The second gap of the optical lattice −6 cos 2x

An atom on the infinite line has H = −d²/dx² + V with V = −6 cos 2x, of period π, in recoil units. Bound the gap between bands 2 and 3.

Bounds are rounded outwards (lower ones down, upper ones up). Percentages, and bounds on the gap for this V, come from the printed numbers.

V is even, so by Floquet theory gap n lies between the levels aₙ and bₙ that grow out of cos nx and sin nx. Here they are a₂ and b₂, of period π. Adding the amplitudes gives V ≥ v = −6.

a₂ is the second level among 1, cos 2x, cos 4x, …, where
V × 1 = −6 cos 2x
V cos 2x = −3 − 3 cos 4x
V cos 4x = −3 cos 2x − 3 cos 6x
Twice the mean of f(H − E)g, for f and g up to cos 4x, is the matrix

  [−2E, −6, 0]
  [−6, 4 − E, −3]
  [0, −3, 16 − E]

At E = 6.064 its pivots in Gaussian elimination (exact in sign) are −12.1, 0.904 and −0.0160. As two are negative, min–max gives a₂ < 6.064. On the omitted waves H − E ≥ q² + v − E, where q ≥ 6 is the wave number. So the Schur complement is at least the matrix minus Σ uuᵀ/(q² + v − E), with u each wave's column of couplings. For the lower bound take E = 6.04:

omitted | u | denominator
cos 6x | (0, 0, −3) | 36 − 6 − 6.04 = 23.96

The entries that change are
(3, 3): 9.96 − 9/23.96 ≈ 9.5844

The pivots become −12.1, 0.940 and 0.0113. As only one is negative, a₂ ≥ 6.04.

b₂ is the lowest level among sin 2x, sin 4x, sin 6x, …, where
V sin 2x = −3 sin 4x
V sin 4x = −3 sin 2x − 3 sin 6x
V sin 6x = −3 sin 4x − 3 sin 8x
Up to sin 6x the matrix is

  [4 − E, −3, 0]
  [−3, 16 − E, −3]
  [0, −3, 36 − E]

At E = 3.277 its pivots are 0.723, 0.275 and −0.0201. As one is negative, b₂ < 3.277. For the lower bound take E = 3.276:

omitted | u | denominator
sin 8x | (0, 0, −3) | 64 − 6 − 3.276 = 54.724

The entries that change are
(3, 3): 32.724 − 9/54.724 ≈ 32.5595

The pivots become 0.724, 0.293 and 1.85. As none is negative, b₂ ≥ 3.276.

So 2.763 ≤ a₂ − b₂ ≤ 2.788. With other numbers of waves in each sector:

waves | b₂ | a₂ | uncertainty/gap | time
2 | [3.273, 3.292] | [5.3, 6.7] | 51% | 2 ms
3 | [3.276914, 3.276991] | [6.040, 6.064] | 0.87% | 2 ms
4 | [3.27692196, 3.27692208] | [6.04518, 6.04530] | 0.0043% | 2 ms
5 | [3.27692196, 3.27692197] | [6.04519684, 6.04519702] | 6.9×10⁻⁶% | 2 ms

The gap therefore lies in [2.76827487, 2.76827506]. Against a₂ ≈ 6.04520, the upper bound from three waves, 6.06308, is 0.01788 too high and the lower one, 6.04069, is 0.00451 too low. Aronszajn's projection of V − v on the same waves leaves it 0.00195 too low.

Perturbatively, a₂ − b₂ is about twice the amplitude for scattering from wave number −2 to 2. Keeping only forward steps:
−2 → 0 → 2: (−3)×(−3)/4 ≈ 2.25
Twice that is about 4.50, which is 1.63 times the true value.

Changing one amplitude:

amplitude of cos 2x | a₂ − b₂
−1.5 | [0.265, 0.266]
−3 | [0.932, 0.933]
−6 | [2.76, 2.77]
−12 | [6.51, 6.52]